Weighted cluster bounds for the infinite-U Hubbard model on the square lattice of columnar dimers at n = 1/3

Spin-½ electrons move on an infinite two-dimensional lattice with sites A and B in each cell, and the operators c are projected so that no site is doubly occupied. Each cell's bonds, with the far end's cell offset in brackets, are of three types:
  α (dimers): A–B, with t = 1
  β (between dimers): B–A(1,0), with t = 0.8
  γ (between dimers): A–A(0,1), B–B(0,1), with t = 0.8
Each site has four bonds.

  H = −Σ_bonds t T_ij,

with T_ij = Σ_σ (c†_iσ c_jσ + h.c.) and n_i = n_i↑ + n_i↓. There are n = 1/3 electrons per site, or 2/3 per cell, and e is the ground-state energy per site. How well do clusters of 2 to 10 sites bound e from below?

Bounds are rounded outwards (lower ones down, upper ones up), and a tiny safety margin can shift even round values. Unless stated otherwise, gaps and percentages come from the printed numbers.

Single bonds. Sharing each site's terms equally among its bonds writes H − μ Σ n_i, with μ = −3.2, as a sum of two-site operators h.
  α, 1 per cell: h = −T_12 + 0.8(n_1 + n_2). With N = 0 to 2 electrons the lowest levels are 0, −0.2 and 1.6.
  β, 1 per cell: h = −0.8 T_12 + 0.8(n_1 + n_2). The levels are 0, 0 and 1.6.
  γ, 2 per cell: the same h as β.
A cell has ⟨Σ n_i⟩ = 2/3, so e ≥ [−0.2 + 0 + 2 × (0) − 3.2 × 2/3]/2 ≥ −1.1667.

Upper bounds come from trial states. Uncorrelated sites, filled at random, have energy 0. A Fermi sea with one fixed spin direction on each site (a net spin of 0.17 per site) gives e ≤ −0.6411. Separate strips holding 7/8 of the bonds, in matrix-product states of bond dimension 120, give e ≤ −0.6677. A gap is the distance from a lower bound to −0.6677, relative to the energy 0.6677 gained over the uncorrelated sites.

Anderson's clusters. Averaging a ground state over the lattice's symmetries keeps its energy and gives equivalent terms equal means. All sites are equivalent. So if a cluster operator h has the same total coefficient, for each type of term, as one cell of H − μ Σ n_i, then 2e − (2/3)μ = ⟨h⟩, which is at least the lowest level λ of h over all sectors of particle number and Sᶻ. Each bound has its own best μ, and a cluster's means refer to a mixture of the lowest states of h with the right density. Several clusters (I, II, …) may share h, and then their λ add. In equal sharing, each of them counts once for every symmetric copy that it has per cell. The table gives the lower bound on e when each total is shared equally, and when the shares are optimized. Sites are named by position, so B10 is site B of cell (1,0).
row | sites | shape | bonds | largest sector | equal weights | optimized | gap | seconds
(a) | A00 B00 A01; A00 B00 A10 | path; path | 1α 1γ; 1α 1β | 6 | −1.3001 | −1.1334 | 70% | <0.1
(b) | A00 B00 B01 A10 | star | 1α 1β 1γ | 12 | −1.0673 | −0.9878 | 48% | <0.1
(c) | A00 B00 A01 B01 A10 | 4-ring, one dangling site | 2α 1β 2γ | 30 | −0.9805 | −0.9508 | 42% | <0.1
(d) | B00 A01 B01 B02 A11 | star | 1α 1β 2γ | 30 | −0.9801 | −0.9233 | 38% | <0.1
(e) | A00 B00 A01 B01 A10 A11 | two 4-rings | 2α 2β 3γ | 90 | −0.9544 | −0.9386 | 41% | 0.1
(f) | A00 B00 A01 B01 B02 A11 | 4-ring, two dangling sites | 2α 1β 3γ | 90 | −1.0004 | −0.9227 | 38% | 0.2
(g) | A00 B00 A01 B01 A02 B02 A11 | two 4-rings, one dangling site | 3α 1β 4γ | 210 | −0.9292 | −0.8786 | 32% | 0.3
(h) | A00 B00 A01 B01 A10 B10 A11 B11 | three 4-rings | 4α 2β 4γ | 560 | −0.8988 | −0.8857 | 33% | 0.3
(i) | B01 A10 B10 A11 B11 A12 B12 A21 | two 4-rings, two dangling sites | 3α 2β 4γ | 560 | −0.8807 | −0.8354 | 25% | 0.4
(j) | A00 B00 A01 B01 A02 B02 A10 A11 A12 | four 4-rings | 3α 3β 6γ | 1680 | −0.8452 | −0.8215 | 23% | 1
(k) | A00 B00 A01 B01 A02 B02 B03 A11 A12 | three 4-rings, one dangling site | 3α 2β 6γ | 1680 | −0.8918 | −0.8365 | 25% | 2
(l) | A00 B00 A01 B01 A02 B02 A10 B10 A11 B11 | four 4-rings | 5α 2β 6γ | 4200 | −0.8717 | −0.8347 | 25% | 25
(m) | B00 A01 B01 A02 B02 B03 A10 A11 B11 A12 | three 4-rings, two dangling sites | 3α 3β 6γ | 4200 | −0.8726 | −0.8171 | 22% | 17
With equal weights (f), (k), (l) and (m) each lose to some smaller cluster. Optimized, (i) with 8 sites beats every equal-weight row. At equal size, optimized (d) beats (c), (f) beats (e), (i) beats (h) and (m) beats (l) despite having fewer bonds.

Number the sites as listed, from 1. Row (a) has bonds α 12, γ 13 in I and α 12, β 23 in II. Its optimized weights, at μ = −1.44, round to
  h on I = −0.65 T_12 − 1.6 T_13 + 1.39 n_1 − 0.2 n_2 + 0.74 n_3.
  h on II = −0.35 T_12 − 0.8 T_23 − 0.1 n_1 + 0.7 n_2 + 0.35 n_3.
With 0, 1, 2, … electrons the lowest levels are about 0.00, −0.857, −0.854, 1.93 on I; 0.00, −0.450, −0.445, 0.95 on II. The proved minima give e ≥ [−0.8567 − 0.4501 − 1.44 × 2/3]/2 = −1.1334.

Row (d) has bonds α 23, β 35, γ 13 34. Its optimized weights, at μ = −1.59, round to
  h = −T_23 − 0.8 T_35 − 1.6(T_13 + T_34)/2 + 0.67(n_1 + n_4)/2 + 0.44 n_2 + 1.74 n_3 + 0.33 n_5.
The levels are about 0.00, −0.788, −0.786, −0.28, 0.28, 3.18. The proved minimum gives e ≥ [−0.7876 − 1.59 × 2/3]/2 = −0.9238. A separate certificate, not shown, has less rounded coefficients, and its own minimum over all particle numbers gives −0.9233.

Row (f) has bonds α 12 34, β 46, γ 13 24 45. Its optimized weights, at μ = −1.34, round to
  h = −0.06 T_12 − 0.94 T_34 − 0.8 T_46 − 0.07 T_13 − 0.8 T_24 − 0.73 T_45 − 0.01 n_1 + 0.29 n_2 + 0.36 n_3 + 1.58 n_4 + 0.21 n_5 + 0.25 n_6.
The levels are about 0.00, −0.84, −0.952, −0.920, −0.52, −0.02, 2.68. The proved minimum gives e ≥ [−0.9520 − 1.34 × 2/3]/2 ≥ −0.9227.

Row (j) has bonds α 12 34 56, β 27 48 69, γ 13 24 35 46 78 89. In its certificate, at μ = −0.97, h is the sum over rows of the coefficient times the average of the operators.
operators | equal share | mean at equal shares (uncertified) | optimized coefficient, rounded
T_ij on α bonds, total −1:
  T_12, T_56 | 2/3 | 0.66 | −0.37
  T_34 | 1/3 | 0.55 | −0.63
T_ij on β bonds, total −0.8:
  T_27, T_69 | 2/3 | 0.55 | −0.3
  T_48 | 1/3 | 0.53 | −0.5
T_ij on γ bonds, total −1.6:
  T_13, T_35 | 1/3 | 0.39 | −0.44
  T_24, T_46 | 1/3 | 0.38 | −0.8
  T_78, T_89 | 1/3 | 0.41 | −0.36
n_i, total 1.94:
  n_1, n_5 | 2/9 | 0.32 | 0.18
  n_2, n_6 | 2/9 | 0.42 | 0.4
  n_3 | 1/9 | 0.32 | 0.31
  n_4 | 1/9 | 0.36 | 0.71
  n_7, n_9 | 2/9 | 0.26 | 0.13
  n_8 | 1/9 | 0.32 | 0.21
The levels are about 0.00, −0.65, −0.973, −0.996, −0.995, −0.85, −0.59, −0.15, 0.41, 1.94. The proved minimum gives e ≥ [−0.9964 − 0.97 × 2/3]/2 ≥ −0.8216. A separate certificate with less rounded coefficients gives −0.8215. Equal weights let ⟨n_2⟩ exceed ⟨n_7⟩ by 0.16, and the optimum brings both to about 0.33.

Reweighting (j) gains 0.0237, or 13% of its gap at equal weights. By the unrounded bounds of separate runs, reweighting only n_i gives 37% of that gain and only T_ij gives 19%.

The gap 0.1538 of (j) splits among the terms of H by the difference of their uncertified means:
term | coefficient per site | mean in the bound | in the best trial state | part of the gap
T_ij on α bonds | −0.5 | 0.552 | 0.529 | 0.012
T_ij on β bonds | −0.4 | 0.512 | 0.169 | 0.137
T_ij on γ bonds | −0.8 | 0.426 | 0.420 | 0.005

Result: −0.8171 ≤ e ≤ −0.6677, a gap of 22%. The lower bound comes from row (m), by a separate certificate that is not shown. The best mean-field energy found, −0.6411, is too high by 0.0266 to 0.1760.